Moment hierarchy for a compass–Heisenberg-type model on the bilayer honeycomb lattice, K = (1, 1), J = 0.1

Spins 1/2 with Pauli matrices σ = (X, Y, Z) sit on the infinite bilayer honeycomb lattice. Its 2D cell has four sites (A1 to A4), and A4(−1,0) is A4 shifted by (−1,0) cells. Each cell's eight bonds form two symmetry classes:
class 1, K₁ = 1: x-bonds A1–A4, A1–A4(−1,0), A1–A4(0,−1), A2–A3, A2–A3(−1,0), A2–A3(0,−1) (in a layer, making separate nets)
class 2, K₂ = 1: y-bonds A1–A2, A3–A4 (rungs, making dimers)
H = Σ K σᵞᵢσᵞⱼ + J Σ σᵢ·σⱼ counts each bond once, with J = 0.1. Here γ is the bond's own axis. Bound the ground-state energy per site, e.

Bounds and proved ranges are rounded outwards (lower ends down, upper ends up). Gaps and percentages come from the printed numbers.

Let k₁, k₂ be the means of ⟨σᵞσᵞ⟩ over each class and c₁, c₂ those of ⟨σ·σ⟩ over each class. Then e = 1.5 k₁ + 0.5 k₂ + 0.15 c₁ + 0.05 c₂. One bond is diagonal in Bell states, with levels −1.3, −0.9, 1.1, 1.1. Term by term, e ≥ −2 × 1.3 = −2.6000.

Any state bounds e from above. These repeat a unit along the given cell vectors, perhaps with commuting or disjoint gates on top, so that interval arithmetic can evaluate them on the infinite lattice.
optimized unit | repeated by | e ≤
four unentangled spins | (1,0) (0,1) | −1.7 + 10⁻⁶
four spins with 8 commuting gates exp(−iθSᶻSᶻ), one a bond, in local axes | (1,0) (0,1) | −1.7607
one 16-site cluster | (2,−2) (1,1) | −1.7591
one 12-site cluster joined by three 4-site gates | (1,1) (1,−2) | −1.7615

The matrix ⟨P†Q⟩ over any list of operators is positive semidefinite in every state. A ground state averaged over symmetries keeps its energy, so entries can be equated under translations and 24 point operations, and many vanish or coincide by spin symmetries and time reversal. Optimizing over the remaining entries, or moments, is a semidefinite program, whose dual certificate is verified in interval arithmetic. The list is centred on A1, with 1 included, and reach is the sum of an operator's sites' distances from the centre, in bonds. For example, with A1, A4, A2, A4(−1,0) as sites 0 to 3, the matrix's real part includes
P \ Q | X₀ | X₁ | X₂ | iZ₀Y₂ | iZ₀Y₃
X₀ | 1 | k₁ | ⟨X₀X₂⟩ | k₂ | ⟨Y₀Y₃⟩
X₁ | k₁ | 1 | ⟨X₁X₂⟩ | 0 | 0
X₂ | ⟨X₀X₂⟩ | ⟨X₁X₂⟩ | 1 | −⟨Z₀Z₂⟩ | 0
iZ₀Y₂ | k₂ | 0 | −⟨Z₀Z₂⟩ | 1 | ⟨Y₂Y₃⟩
iZ₀Y₃ | ⟨Y₀Y₃⟩ | 0 | 0 | ⟨Y₂Y₃⟩ | 1

rung | operators added (how many) | moments | e ≥ | relative gap to −1.7615 | uncertified k₁, k₂, c₁, c₂ | seconds
1 | X, Y, Z to reach 1 (15); H's own bond strings to reach 1 (12) | 12 | −1.8194 | 3.3% | −0.93, −0.34, −1.11, −1.66 | <0.1
2 | X, Y, Z to reach 3 (87); H's own bond strings to reach 5 (120) | 351 | −1.8194 | 3.3% | −0.93, −0.34, −1.11, −1.66 | 0.3
3 | other Pauli strings on bonds to reach 3 (96) | 468 | −1.7725 | 0.62% | −0.96, −0.22, −1.07, −1.41 | 0.5
4 | products of spins two steps apart to reach 2 (135) | 1140 | −1.7675 | 0.34% | −0.96, −0.21, −1.06, −1.40 | 1
5 | three-spin products to reach 2 (162) | 1245 | −1.7629 | 0.079% | −0.96, −0.19, −1.06, −1.37 | 2
6 | X, Y, Z to reach 5 (231); H's own bond strings to reach 7 (228); other Pauli strings on bonds to reach 9 (744); three-spin products to reach 4 (567) | 6522 | −1.7622 | 0.040% | −0.96, −0.19, −1.05, −1.37 | 100
Three-spin products live on connected triples.

Starting from rung 5's −1.7629, each group of operators is either dropped or extended by one shell, and the extensions' gains were used to choose rung 6:
operators | e ≥ if dropped | next reach (how many) | moments | e ≥ if extended
X, Y, Z | −1.7630 | 4 (150) | 1770 | −1.7629
H's own bond strings | −1.7651 | 7 (228) | 1839 | −1.7627
other Pauli strings on bonds | −1.7630 | 5 (240) | 1809 | −1.7628
products of spins two steps apart | −1.7630 | not run | – | –
three-spin products | −1.7675 | 3 (486) | 1590 | −1.7625
Dropping three-spin products costs most, 0.0046 or 329% of that rung's gap. Of the extensions that were run, that of three-spin products gains most, 0.0004 or 29% of that rung's gap. Adding other Pauli strings on bonds gained 0.0469 at first, but only 0.0001 of that is lost by dropping them now.

Rung 6 raises the −2.6000 found by hand to −1.7622, with a separate certificate that isn't printed. So −1.7622 ≤ e ≤ −1.7615. Diagonalizing 16 sites with periods (2,−2) (1,1) gives an uncertified −1.7616. Minimizing and maximizing a mean under rung 5 and e ≤ −1.7615 bounds it too.
symmetry-averaged mean | rung 6, uncertified | best trial state | proved range
k₁ | −0.961 | −0.962 | −0.971 to −0.947
k₂ | −0.188 | −0.184 | −0.223 to −0.161
c₁ | −1.054 | −1.052 | not run
c₂ | −1.367 | −1.361 | −1.435 to −1.311

At other values of J, rung 5 and a state with commuting gates, its repeating unit and angles chosen afresh for each row, give these bounds, beside the rung's uncertified means:
J | e ≥ | e ≤ | relative gap | k₁ | k₂ | c₁ | c₂
−0.5 | −1.4014 | −1.2789 | 9.6% | −0.46 | −0.49 | 0.46 | 0.49
−0.3 | −1.3531 | −1.3301 | 1.7% | −0.85 | −0.29 | −0.43 | 0.85
−0.1 | −1.4561 | −1.4537 | 0.17% | −0.96 | −0.20 | −0.84 | 0.99
0.3 | −2.2364 | −2.2252 | 0.50% | −0.93 | −0.23 | −1.16 | −1.40
0.5 | −2.7363 | −2.7084 | 1.0% | −0.89 | −0.26 | −1.22 | −1.42
0.9 | −3.7778 | −3.6995 | 2.1% | −0.83 | −0.31 | −1.29 | −1.44